At which order in the interaction does each density-matrix bound fail? H₂NB, (6e, 6o)

The model geometry is planar C2v, with these bond lengths in Å: B–N 1.38; each N–H 1.02. Angle: H1–N–H2 115°. H is the Coulomb Hamiltonian of 6 electrons in the 6 active orbitals of a ¹A₁ CASSCF/cc-pVDZ solution, with 4 inner orbitals (3 a₁, 1 b₂) kept full. The orbitals listed are the canonical Hartree–Fock orbitals of this H. This finite model is defined by its integrals in double precision, and its lower bounds say nothing about the continuum.

Orbitals (C2v labels; main atomic weights):
1 (a₁): σ(B–N); N 2p 49%, B 2s 21%
2 (b₁): π(B–N); N 2p 81%, B 2p 18%
3 (a₁): on B; B 2s 60%, B 2p 35%
4 (b₂): B 2p
5 (b₁): π*(B–N); B 2p 63%, N 2p 17%, non-valence 20%
6 (a₁): σ*(B–N); B 2p 42%, N 2p 18%, B 2s 17%

The determinant Φ with occupations |222000⟩ lies at −80.2476 hartree. E is H's lowest singlet eigenvalue, in millihartree (mEh) from there, and −E will be called the correlation energy. Now let F be Φ's Fock operator and H(λ) = F + λ(H − F), with integrals again in double precision. E(λ) is its lowest singlet eigenvalue minus ⟨Φ|H(λ)|Φ⟩. How do the lower bounds on E(λ)/λ² depend on λ?

Energy bounds are rounded outwards (lower ones down, upper ones up). The gaps and percentages that follow come from the printed numbers, and are rounded up where marked ≤.

⟨H⟩ is linear in the one- and two-electron density matrices (the moments), so its minimum under conditions that every state obeys is a lower bound, here certified in interval arithmetic. The minimizing moments are called the optimum. With annihilators a, occupations n = a†a and their total N, ⟨B†B⟩ ≥ 0 for any linear combination B of monomials aa (D), a†a† (Q) or a†a (G). For aaa (T1) or a†aa (T2), the three-electron terms cancel in ⟨B†B + BB†⟩ ≥ 0. The moments are spin-invariant, and obey the sum rules ⟨X(N − 6)⟩ = ⟨XS_z⟩ = 0 for X = 1 or a†a.

The orbital energies are −833, −463, −330, 207, 469, 965 mEh. As λ → 0, E/λ² tends to the MP2 energy. In it, moving electrons i,j → a,b gives −c(x² + y² − xy)/Δ, with the repulsion integrals x = (i,a|j,b) and y = (i,b|j,a), the rise Δ in orbital energies, and c = 1, 2 or 4 orderings of the indices. The largest terms are:
1,2 → 5,6: (1,5|2,6) = −25 and (1,6|2,5) = −107, so −4×(25² + 107² − 25×107)/2730 = −13.8
2,2 → 5,5: (2,5|2,5) = 133, so −133²/1864 = −9.5
3,3 → 4,4: (3,4|3,4) = 89, so −89²/1074 = −7.4
1,1 → 6,6: (1,6|1,6) = 148, so −148²/3596 = −6.1
2,3 → 5,6: (2,5|3,6) = 38 and (2,6|3,5) = −3, so −4×(38² + 3² + 38×3)/2227 = −2.8
1,3 → 4,4: (1,4|3,4) = 31, so −2×31²/1577 = −1.2
1,3 → 6,6: (1,6|3,6) = −42, so −2×42²/3093 = −1.1
From unrounded integrals, all terms add up to −44.18 (uncertified).

Bounds on E/λ², from above by the numerically exact full-CI state Ψ, with each gap as a share of that correlation energy. Pauli caps each spin orbital at one electron, and – was not solved.
λ | weight of Φ | upper | D+Pauli | DQ | DG | DQG | DQG+T1 | DQG+T1+T2
1/32 | 0.99998 | −44.5496 | −21289 (47687%) | −166.5 (274%) | −48.52 (8.9%) | −45.593 (2.3%) | −44.7186 (0.38%) | –
1/16 | 0.99991 | −44.9276 | −11011 (24408%) | −166.9 (271%) | −48.95 (9.0%) | −46.007 (2.4%) | −45.0984 (0.38%) | –
1/8 | 0.9996 | −45.7121 | −5865 (12730%) | −167.5 (266%) | −49.86 (9.1%) | −46.873 (2.5%) | −45.8890 (0.39%) | −45.7123 (≤ 0.00044%)
1/4 | 0.9983 | −47.4097 | −3273 (6804%) | −169.0 (256%) | −51.85 (9.4%) | −48.768 (2.9%) | −47.6088 (0.42%) | −47.4102 (0.0011%)
1/2 | 0.9917 | −51.4675 | −1988 (3763%) | −172.9 (236%) | −56.66 (10%) | −53.398 (3.8%) | −51.761 (0.57%) | −51.4731 (0.011%)
1 | 0.934 | −64.6657 | −1395 (2057%) | −186.7 (189%) | −72.36 (12%) | −68.82 (6.4%) | −65.507 (1.3%) | −64.7558 (0.14%)
2 | 0.140 | −155.726 | −1060 (581%) | −590 (279%) | −171.68 (10%) | −165.24 (6.1%) | −159.12 (2.2%) | −156.851 (0.72%)
−1/2 | 0.9958 | −39.2386 | −2526 (6338%) | −162.3 (314%) | −42.62 (8.6%) | −40.128 (2.3%) | −39.461 (0.57%) | −39.2399 (0.0033%)
−1 | 0.987 | −35.5325 | −1609 (4428%) | −160.3 (351%) | −38.73 (9.0%) | −36.591 (3.0%) | −35.889 (1.0%) | −35.5391 (0.019%)
seconds at λ = 1 | – | – | 0.03 | 0.04 | 0.06 | 0.07 | 0.1 | 0.4

If a gap in E goes as λᵖ, then doubling λ multiplies the gap in E/λ² by 2ᵖ⁻².
conditions | λ | p
D+Pauli | 1/32 to 1/16 | 2 + log₂(10966.0724/21244.4504) = 1.0
DQ | 1/32 to 1/16 | 2 + log₂(121.9724/121.9504) = 2.0
DG | 1/32 to 1/16 | 2 + log₂(4.0224/3.9704) = 2.0
DQG | 1/32 to 1/16 | 2 + log₂(1.0794/1.0434) = 2.0
DQG+T1 | 1/32 to 1/16 | 2 + log₂(0.1708/0.1690) = 2.0
DQG+T1+T2 | 1/2 to 1 | 2 + log₂(0.0901/0.0056) = 6.0
To judge by these couplings: D+Pauli fails already at first order; DQ, DG, DQG and DQG+T1 get the second-order (MP2) term wrong; DQG+T1+T2 has an error that falls much faster than λ².

An eigenvalue is the least value of a condition's mean square over B with coefficients of norm 1. These are uncertified, like the moments below (– if above −10⁻⁵).
λ | 1/8 | 1/4 | 1/2 | 1 | 2 | −1/2 | −1
G at the DQ optimum | −0.0054 | −0.022 | −0.086 | −0.32 | −1.8 | −0.075 | −0.25
T1 at the DQG optimum | −0.00003 | −0.00016 | −0.00093 | −0.0066 | −0.065 | −0.00031 | −0.0016
T2 at the DQG optimum | −0.00005 | −0.00025 | −0.0016 | −0.010 | −0.078 | −0.00069 | −0.0026

At λ = 1/4, the DQ optimum violates G, for example on orbitals 3 [on B] and 4 [B 2p]. Take B₁ = a†₄↓a₃↓ and B₂ = a†₃↑a₄↑.
rounded mean of | Ψ | DQ
B₁†B₁ = n₃↓(1−n₄↓) = n₃↓ − n₃↓n₄↓ | 0.999 | 0.996
B₂†B₂ = (1−n₃↑)n₄↑ = n₄↑ − n₃↑n₄↑ | 0.001 | −0.001
B₁†B₂ = a†₃↓a₄↓a†₃↑a₄↑ = a†₃↑a†₃↓a₄↓a₄↑ | −0.025 | −0.051
The last column's −0.001 for B₂ is already impossible, and the cross term makes it worse. For B = B₁ + 12B₂, ⟨B†B⟩ = 0.996 − 144×0.001 − 24×0.051 = −0.372, against 0.543 in Ψ.

At λ = 1/4, the DQG optimum violates T1, for example on orbitals 2 [π(B–N)], 3 [on B], 4 [B 2p], 5 [π*(B–N)] and 6 [σ*(B–N)]. Take B₁ = a₆↑a₄↑a₂↓ and B₂ = a₅↓a₄↑a₃↑ (braces are anticommutators).
rounded mean of | Ψ | DQG
{B₁†, B₁} = n₂↓n₄↑n₆↑ + (1−n₂↓)(1−n₄↑)(1−n₆↑) = 1 − n₂↓ − n₄↑ − n₆↑ + n₂↓n₄↑ + n₂↓n₆↑ + n₄↑n₆↑ | 0.00045 | 0.00035
{B₂†, B₂} = n₃↑n₄↑n₅↓ + (1−n₃↑)(1−n₄↑)(1−n₅↓) | 0.00005 | 0.00002
{B₁†, B₂} = [n₄↑ + (1−n₄↑)]a†₂↓a†₆↑a₅↓a₃↑ = a†₂↓a†₆↑a₅↓a₃↑ | −0.00014 | −0.00017
In the last column the cross term's size exceeds the Cauchy–Schwarz limit √(0.00035×0.00002) = 0.00008. For B = B₁ + 2B₂, ⟨B†B + BB†⟩ = 0.00035 + 4×0.00002 − 4×0.00017 = −0.00025, against 0.00009 in Ψ.

At λ = 2, the DQ optimum violates G, for example on orbitals 2 [π(B–N)], 4 [B 2p] and 5 [π*(B–N)]. Take B₁ = a†₄↑a₅↑ and B₂ = a†₄↑a₂↑.
rounded mean of | Ψ | DQ
B₁†B₁ = (1−n₄↑)n₅↑ = n₅↑ − n₄↑n₅↑ | 0.031 | 0.171
B₂†B₂ = n₂↑(1−n₄↑) = n₂↑ − n₂↑n₄↑ | 0.151 | −0.119
B₁†B₂ = (1 − n₄↑)a†₅↑a₂↑ | −0.008 | −0.452
The last column's −0.119 for B₂ is already impossible, and the cross term makes it worse. For B = B₁ + B₂, ⟨B†B⟩ = 0.171 − 0.119 − 2×0.452 = −0.852, against 0.166 in Ψ.

At λ = 2, the DQG optimum violates T1, for example on orbitals 3 [on B], 4 [B 2p] and 6 [σ*(B–N)]. Take B₁ = a₆↓a₄↑a₃↑ and B₂ = a₄↑a₃↓a₃↑.
rounded mean of | Ψ | DQG
{B₁†, B₁} = n₃↑n₄↑n₆↓ + (1−n₃↑)(1−n₄↑)(1−n₆↓) = 1 − n₃↑ − n₄↑ − n₆↓ + n₃↑n₄↑ + n₃↑n₆↓ + n₄↑n₆↓ | 0.006 | 0.015
{B₂†, B₂} = n₃↑n₃↓n₄↑ + (1−n₃↑)(1−n₃↓)(1−n₄↑) | 0.001 | 0.005
{B₁†, B₂} = −[n₃↑n₄↑ − (1−n₃↑)(1−n₄↑)]a†₆↓a₃↓ = (1 − n₃↑ − n₄↑)a†₆↓a₃↓ | −0.003 | −0.034
For B = B₁ + B₂, the last column gives ⟨B†B + BB†⟩ = 0.015 + 0.005 − 2×0.034 = −0.048, against 0.001 in Ψ.

At λ = −1, the DG optimum violates Q, for example on orbitals 1 [σ(B–N)], 2 [π(B–N)], 5 [π*(B–N)] and 6 [σ*(B–N)]. Take B₁ = a†₆↑a†₆↓, B₂ = a†₅↑a†₅↓, B₃ = a†₂↑a†₂↓ and B₄ = a†₁↑a†₁↓.
rounded mean of | Ψ | DG
B₁†B₁ = (1−n₆↑)(1−n₆↓) = 1 − n₆↑ − n₆↓ + n₆↑n₆↓ | 0.9935 | 0.9937
B₂†B₂ = (1−n₅↑)(1−n₅↓) = 1 − n₅↑ − n₅↓ + n₅↑n₅↓ | 0.9913 | 0.9918
B₃†B₃ = (1−n₂↑)(1−n₂↓) = 1 − n₂↑ − n₂↓ + n₂↑n₂↓ | 0.0034 | 0.0040
B₄†B₄ = (1−n₁↑)(1−n₁↓) = 1 − n₁↑ − n₁↓ + n₁↑n₁↓ | 0.0013 | 0.0025
B₁†B₂ = a₆↓a₆↑a†₅↑a†₅↓ = a†₅↑a†₅↓a₆↓a₆↑ | 0.0009 | 0.0016
B₁†B₃ = a₆↓a₆↑a†₂↑a†₂↓ = a†₂↑a†₂↓a₆↓a₆↑ | 0.0074 | 0.0089
B₁†B₄ = a₆↓a₆↑a†₁↑a†₁↓ = a†₁↑a†₁↓a₆↓a₆↑ | 0.0340 | 0.0420
B₂†B₃ = a₅↓a₅↑a†₂↑a†₂↓ = a†₂↑a†₂↓a₅↓a₅↑ | 0.0573 | 0.0617
B₂†B₄ = a₅↓a₅↑a†₁↑a†₁↓ = a†₁↑a†₁↓a₅↓a₅↑ | 0.0081 | 0.0114
B₃†B₄ = a₂↓a₂↑a†₁↑a†₁↓ = a†₁↑a†₁↓a₂↓a₂↑ | 0.0007 | −0.0005
For B = B₁ + B₂ − 14B₃ − 12B₄, the last column gives ⟨B†B⟩ = 0.9937 + 0.9918 + 196×0.0040 + 144×0.0025 + 2×0.0016 − 28×0.0089 − 24×0.0420 − 28×0.0617 − 24×0.0114 − 336×0.0005 = −0.2937, against 0.2534 in Ψ.

The DQ gap is 16 times the DG gap with repulsion (λ = 1), and 39 times it with attraction (λ = −1).